Temple and Schur bounds for Cr₄ as a three-armed star

All 4 sites are Cr³⁺ (s = 3/2). H = Σ J Sᵢ·Sⱼ over 3 bonds (model values, cm⁻¹):
J = 16 on 1–3
J = 14 on 1–2
J = 12 on 1–4
Bound E(S), the lowest energy of total spin S, and find the ground state's spin.

Bounds are rounded outwards (lower ones down, upper ones up), and the terms of Schur's sum are rounded up. Errors and differences come from the printed numbers.

With S(…) summing spins, H is H₀ = 14 S₁·S(2,3,4) plus V = 2 S₁·S₃ − 2 S₁·S₄. If S(2,4) and S(2,3,4) have spins a and b, H₀ has Kambe's levels ε = −7 b(b+1) + 7 S(S+1) − 26.25. Piece by piece,
  2 S₁·S₃ ≥ −2×(3/2)×(3/2 + 1) = −7.5
  −2 S₁·S₄ ≥ −2×(3/2)×(3/2) = −4.5
So V ≥ −7.5 − 4.5 = −12.

By Weyl, a sector's nth level is at least its nth ε − 12; ρ is this bound for n = 2. Its first Kambe state has ⟨H⟩ = η ≥ E, where each bond of V adds J × projection factors × the dot product of the groups it joins. V's squared elements w to other states follow from 6j symbols, and only nonzero ones are listed. Temple gives E ≥ η − Σw/(ρ − η) if η < ρ. The Schur complement gives E ≥ L if L < ρ and Σ w/(ε − 12 − L) ≤ η − L.

S = 3, 10 multiplets: (a, b) = (3, 9/2) at ε = −115.5, (2, 7/2) at −52.5, (3, 7/2) at −52.5, (1, 5/2) at −3.5, …
  η = −115.5 + 2×(1/3)×(−33/4) − 2×(1/3)×(−33/4) = −115.5, and ρ = −64.5.
  To (2, 7/2) at −52.5: w = 2²×15/16 = 3.75
  To (3, 7/2) at −52.5: w = (2×2 + 2)²×5/16 = 11.25
  Temple: E ≥ −115.5 − 15/51 ≥ −115.795.
  Schur: L = −115.793 works, as 3.75/51.293 + 11.25/51.293 ≤ 0.07311 + 0.219329 = 0.292439 ≤ 0.293.

S = 2, 11 multiplets: (a, b) = (2, 7/2) at ε = −94.5, (3, 7/2) at −94.5, (1, 5/2) at −45.5, (2, 5/2) at −45.5, …
  η = −94.5 + 2×(3/7)×(−27/4) − 2×(2/7)×(−27/4) = −675/7, between −96.4286 and −96.4285. The lowest ε is degenerate, so Weyl's E ≥ −106.5 stands.

Diagonalization certifies −115.738683 ≤ E(3) ≤ −115.738682. Errors from that upper end, relative to η − E ≈ −115.5 + 115.738682 = 0.238682, with Schur and Ritz keeping the lowest Kambe states exactly:
  Weyl: ≥ −127.5 (4928%)
  Temple: ≥ −115.795 (24%)
  1 state: ≥ −115.793 (23%), ≤ −115.5 (100%)
  3 states: ≥ −115.73885 (0.070%), ≤ −115.7372 (0.62%)
  6 states: ≥ −115.738683 (<0.01%), ≤ −115.738678 (<0.01%)
Second-order perturbation theory, −115.5 − 3.75/63 − 11.25/63 ≈ −115.73810, is too high by 0.24% of η − E.

For other spins Weyl gives E(1) ≥ −85.5 from (1, 5/2), E(4) ≥ −71.5 from (3, 9/2), E(0) ≥ −64.5 from (0, 3/2), and no less for the rest. So S = 3 is lowest, by between −106.5 + 115.738682 = 9.238682 and −96.4285 + 115.738683 = 19.310183 cm⁻¹.